The Neumann gap of a polyomino of 22 squares

· · A B · · · ·
· C D E · · · ·
· · F G H I J K
· · · L M · · ·
· · N O P · · ·
Q R S T · · · ·
· · U V · · · ·

With ∂ψ/∂n = 0 on the boundary of these 22 unit squares, the continuum −∇² has λ₁ = 0. Bound λ₂. Where is its eigenfunction steepest?

Bounds are rounded outwards (lower ones down, upper ones up). Widths come from the printed bounds.

Let m be the mean of ψ on a square. Over adjacent pairs, Σ(m − m′)² ≤ ∫|∇ψ|², and the variance within the squares is at most ∫|∇ψ|²/π². Adding the variances between and within them gives 1/λ₂ ≤ 1/a + 1/π², where a is the gap of the squares' graph Laplacian.

Dropping AD, DF, HM, OP, ST and UV leaves a tree. Join every pair of squares by its path. By Cauchy–Schwarz, 22/a is at most the largest total length of the paths through one link.

link | smaller side | sizes | each side's summed distances to it | total length
GL | ABCDEFGHIJK | 11, 11 | 22, 27 | 11×11 + 11×22 + 11×27 = 660
LO | NOQRSTUV | 8, 14 | 16, 36 | 8×14 + 14×16 + 8×36 = 624
NO | NQRSU | 5, 17 | 8, 53 | 5×17 + 17×8 + 5×53 = 486
EG | ABCDE | 5, 17 | 6, 49 | 5×17 + 17×6 + 5×49 = 432
NS | QRSU | 4, 18 | 4, 70 | 4×18 + 18×4 + 4×70 = 424
GH | HIJK | 4, 18 | 6, 50 | 4×18 + 18×6 + 4×50 = 380
HI | IJK | 3, 19 | 3, 68 | 3×19 + 19×3 + 3×68 = 318
RS | QR | 2, 20 | 1, 89 | 2×20 + 20×1 + 2×89 = 238
IJ | JK | 2, 20 | 1, 87 | 2×20 + 20×1 + 2×87 = 234
BE | AB | 2, 20 | 1, 69 | 2×20 + 20×1 + 2×69 = 198
DE | CD | 2, 20 | 1, 69 | 2×20 + 20×1 + 2×69 = 198
OT | TV | 2, 20 | 1, 63 | 2×20 + 20×1 + 2×63 = 186
LM | MP | 2, 20 | 1, 57 | 2×20 + 20×1 + 2×57 = 174
QR | Q | 1, 21 | 0, 109 | 21 + 109 = 130
JK | K | 1, 21 | 0, 107 | 21 + 107 = 128
SU | U | 1, 21 | 0, 91 | 21 + 91 = 112
AB | A | 1, 21 | 0, 89 | 21 + 89 = 110
CD | C | 1, 21 | 0, 89 | 21 + 89 = 110
TV | V | 1, 21 | 0, 83 | 21 + 83 = 104
MP | P | 1, 21 | 0, 77 | 21 + 77 = 98
FG | F | 1, 21 | 0, 59 | 21 + 59 = 80

So a ≥ 1/30 and λ₂ ≥ 0.0332. The full Laplacian has the diagonal (2, 2, 1, 4, 3, 2, 4, 3, 2, 2, 1, 3, 3, 2, 4, 2, 1, 2, 4, 3, 2, 2). With 0.0958 taken off it, the pivots are 1.90, 1.38, 0.904, 2.07, 1.26, 1.07, 0.925, 1.82, 1.36, 1.17, 0.047, −2.24, 9.53, 1.90, 3.35, 1.62, 0.904, 0.798, 2.03, 1.90, 1.24, 0.0012. Only L's is negative, so a > 0.0958 and λ₂ ≥ 0.0948. From above, try a bilinear ψ with these corner values:

  ·   · −15 −15 −15   ·   ·   ·   ·
  · −15 −15 −14 −14   ·   ·   ·   ·
  · −15 −13 −11  −9  −9 −12 −15 −16
  ·   · −11  −7  −4  −7 −12 −15 −16
  ·   ·  13   7   2   2   ·   ·   ·
 24  23  17  13   9   4   ·   ·   ·
 24  22  19  17  17   ·   ·   ·   ·
  ·   ·  19  19  18   ·   ·   ·   ·

Summed from A to V, ∫|∇ψ|² = (4 + 6 + 16 + 52 + 106 + 112 + 160 + 96 + 106 + 54 + 6 + 670 + 360 + 304 + 376 + 184 + 16 + 132 + 112 + 256 + 16 + 16)/6 = 1580/3, ∫ψ² = (7834 + 7572 + 7576 + 6346 + 5236 + 4024 + 2242 + 1938 + 3652 + 6588 + 8652 + 328 + 288 + 5776 + 2350 + 736 + 19468 + 14826 + 9856 + 7180 + 12328 + 11350)/36 = 73073/18 and ∫ψ = −1. Without its mean, ψ gives λ₂ ≤ 0.130. On triangles of diameter h, Crouzeix–Raviart elements with Liu's correction, and conforming linear ones, give these lower and upper bounds:

h | edges | lower | upper | width/upper | time
1 | 149 | 0.103 | 0.131 | 21% | 10 ms
1/2 | 562 | 0.110 | 0.122 | 9.8% | 30 ms
1/4 | 2180 | 0.1136 | 0.1177 | 3.5% | 60 ms
1/8 | 8584 | 0.1148 | 0.1165 | 1.5% | 0.5 s (also bounding λ₃ to λ₆)

As the last mesh also gives λ₃ ≥ 0.180, the level is simple. An accurate trial state spends these percentages of its kinetic energy in each square, uncertified:

 ·  · <1 <1  ·  ·  ·  ·
 · <1  1  3  ·  ·  ·  ·
 ·  ·  3  8  4  4  1 <1
 ·  ·  · 19 10  ·  ·  ·
 ·  ·  8 16  6  ·  ·  ·
<1  4  5  7  ·  ·  ·  ·
 ·  · <1  1  ·  ·  ·  ·

L, M and O take 45% of it, on 14% of the area.